Weighted clusters for the spin-1/2 ring-exchange model on a 3/8-depleted simple cubic lattice, J = (1, 1, 0.5, 0.3), K = 0.5

Spins 1/2 sit on an infinite simple cubic lattice with 3/8 of its sites removed. Its 3D cell has five sites (A, B, C1, C2, D), and B(1,0,0) is B shifted by (1,0,0) cells. Each cell's eight bonds form four symmetry classes:
class 1, J₁ = 1: A–B, A–B(1,0,0) (making chains)
class 2, J₂ = 1: A–C1, A–C2 (making three-site paths)
class 3, J₃ = 0.5: C1–D, C2–D (making three-site paths)
class 4, J₄ = 0.3: B–C1(0,1,0), B–C2(0,0,1) (making three-site paths)
H = Σ J Sᵢ·Sⱼ + K Σ R counts each bond once, with K = 0.5 and ħ = 1. Each cell has a term R on the ring A–C1–D–C2. It is the cyclic permutation of the four spins plus its inverse. Bound the ground-state energy per site, e.

Bounds are rounded outwards (lower ones down, upper ones up). Unless stated otherwise, gaps and percentages come from the printed numbers.

Let c₁, c₂, c₃, c₄ be the means of ⟨S·S⟩ over each class and r that of ⟨R⟩ over the rings. Then e = 0.4 c₁ + 0.4 c₂ + 0.2 c₃ + 0.12 c₄ + 0.1 r. One bond has S·S = −3/4, 1/4 at total spin 0, 1, with levels −0.75, 0.25 in classes 1 and 2; −0.375, 0.125 in class 3; −0.225, 0.075 in class 4. R lies between −2 and 2. Term by term, e ≥ −(4/5) × 0.75 − (2/5) × 0.375 − (2/5) × 0.225 − (1/5) × 1 = −1.0400.

Any state bounds e from above. These repeat a unit along the given cell vectors, perhaps with commuting or disjoint gates on top, so that interval arithmetic can evaluate them on the infinite lattice.
optimized unit | repeated by | e ≤
ten unentangled spins | (1,1,1) (1,0,0) (0,1,−1) | −0.28 + 10⁻⁶
two 10-site clusters | (2,1,1) (1,−1,1) (0,1,1) | −0.4457
two 10-site clusters joined by two 4-site gates | (1,1,1) (1,1,−1) (1,−1,1) | −0.4528

For Anderson's cluster bound, spread one cell's total couplings, 2 for c₁, 2 for c₂, 1 for c₃, 0.6 for c₄ and 0.5 for r, over the matching terms in a cluster, to make an operator W. Averaged over its symmetry copies, ⟨W⟩ = 5e in the ground state, so e ≥ λ/5 for its lowest eigenvalue λ. The weights can be tuned, and other terms added with weights that cancel over equivalent places, since neither changes that average. These are five of 38 clusters tried with tuned weights, each the best trade-off of bound and simplicity in its size range, except IV, picked as a weaker contrast:
I, a square with its four neighbours and one further site: A, C1, D, C2, B, B(1,0,0), B(0,−1,0), B(0,0,−1), A(−1,0,0)
II, C1 with its three neighbours and seven further sites: C1, A, B(0,−1,0), D, C2, C2(0,−1,1), B(0,0,−1), A(0,−1,0), A(−1,−1,0), B, B(1,0,0)
III, A with its four neighbours and eight further sites: A, B, B(1,0,0), C1, C2, D, A(−1,0,0), C1(0,1,0), C2(0,0,1), C1(1,1,0), C2(1,0,1), B(0,−1,0), B(0,0,−1)
IV, B with its four neighbours and eight further sites: B, A, A(−1,0,0), C1(0,1,0), C2(0,0,1), D(0,1,0), D(0,0,1), C1, C2, C1(−1,0,0), C2(−1,0,0), D, D(−1,0,0)
V, A with its four neighbours and eleven further sites: A, C1, C2, D, B, B(1,0,0), A(1,0,0), A(−1,0,0), B(0,−1,0), B(0,0,−1), C1(0,1,−1), C2(0,−1,1), C1(0,1,0), C2(0,0,1), C1(1,1,0), C2(1,0,1)

The table has certified lower bounds on e, with the number of free weights in brackets. The gap is from a row's best bound to the best trial state's energy, relative to 0.4778, that state's depth below the infinite-temperature energy 0.025.
cluster | sites | bonds by class | equal weights | tuned weights | added pair terms | added four-site terms | gap | seconds
I | 9 | 3+2+2+2 | −0.5328 | −0.4897 (2) | −0.4897 (5) | −0.4897 (44) | 7.7% | 0.1
II | 11 | 4+2+2+3 | −0.5169 | −0.4868 (5) | −0.4855 (11) | −0.4851 (74) | 6.8% | 1
III | 13 | 3+2+2+6 | −0.5209 | −0.4839 (4) | −0.4812 (16) | not run | 5.9% | 2
IV | 13 | 2+4+6+2 | −0.5234 | −0.5026 (1) | none free | not run | 10% | 0.6
V | 16 | 4+2+2+8 | −0.5510 | −0.4820 (3) | −0.4772 (5) | not run | 5.1% | 25
On V, tuned weights close 70% of the gap from −0.5510 and added pair terms 4.9%. The 11 sites of II beat the 13 of IV by 0.0175.

Number the sites of III from 1 to 13. Each row's terms share its weight evenly.
for | terms | equal weight | mean in a ground state of that W | tuned weight
c₁ | 1–2 | 2/3 | −0.134 | 0.99
c₁ | 1–3 | 2/3 | −0.265 | 0.91
c₁ | 2–7 | 2/3 | −0.704 | 0.1
c₂ | 1–4, 1–5 | 2 | −0.292 | 2
c₃ | 4–6, 5–6 | 1 | −0.212 | 1
c₄ | 2–8, 2–9 | 0.2 | −0.107 | 0.15
c₄ | 3–10, 3–11 | 0.2 | −0.352 | 0.12
c₄ | 4–12, 5–13 | 0.2 | −0.247 | 0.33
r | 1–4–6–5 | 0.5 | −1.863 | 0.5
Equal weights let c₁ be −0.704 on 2–7 but −0.134 on the equivalent 1–2. Tuning gives these two terms the weights 0.10 and 0.99, and both means become −0.332 in a mixture of the tuned W's lowest states. For total Sᶻ = 1/2, 3/2, 5/2, 7/2, 9/2, W's lowest levels are −2.4191, −2.4191, −2.4120, −2.3104, −2.1138, and no other sector goes below the least of them. With these rounded weights, interval Cholesky factorization proves W ≥ −2.4191, so e ≥ −0.4839.

That optimum still tells apart operators that the lattice makes equivalent. Added terms equalize the sets (a), (b) and (c) in turn, each the best of up to four tried, using four of the twelve further free weights.
set | added terms | mean just before its turn | weight
(a) | S·S on 1–8, 1–9 | 0.111 | 0.07
(a) | S·S on 1–10, 1–11 | 0.107 | −0.18
(a) | S·S on 7–8, 7–9 | 0.248 | 0.11
(b) | S·S on 2–4, 2–5 | −0.060 | 0.11
(b) | S·S on 3–4, 3–5 | −0.086 | −0.11
(c) | S·S on 2–6 | −0.202 | 0.07
(c) | S·S on 3–6 | −0.239 | −0.07
The nine earlier weights are now 1, 0.81, 0.19, 2, 1, 0.3, 0.03, 0.27, 0.5. With this rounding, W ≥ −2.4072, so e ≥ −0.4815, a gain of 0.0024. With unrounded weights, the three steps bring 77.2%, 11.4% and 11.4% of the gain. The table's −0.4812 comes from a separate certificate, with all 16 free weights tuned to seven decimals.

The best lower bound is the table's entry for V with added pair terms, whose certificate isn't printed. So −0.4772 ≤ e ≤ −0.4528, which is 0.1728 to 0.1972 below the unentangled state's −0.28. Diagonalizing 20 sites with periods (2,1,1) (0,1,1) (0,1,−1) gives an uncertified −0.4681.
uncertified mean | optimum of cluster V | best trial state | difference × coefficient in e
c₁ | −0.3047 | −0.2852 | 0.0078
c₂ | −0.2188 | −0.2123 | 0.0026
c₃ | −0.2954 | −0.2944 | 0.0002
c₄ | −0.2482 | −0.0965 | 0.0182
r | −1.7887 | −1.8333 | −0.0045
The last column adds up to 0.0243, which differs from cluster V's gap of 0.0244 owing to rounding.

Retuning cluster III, without added terms, at other values of K gives these bounds, beside some of its uncertified means:
K | e ≥ | r
−0.1 | −0.4389 | 1.12
0.1 | −0.4066 | 0.40
0.3 | −0.4209 | −1.32
0.7 | −0.5561 | −1.86
0.9 | −0.6319 | −1.92
1.3 | −0.7873 | −1.96
Used as a trial state at another K, the original ground state has energy e + (0.2 r)(K − 0.5), which can't be below that row's bound. Since e ≤ −0.4528, K = 0.3 gives r ≤ (−0.4209 + 0.4528)/(−0.04) ≤ −0.797.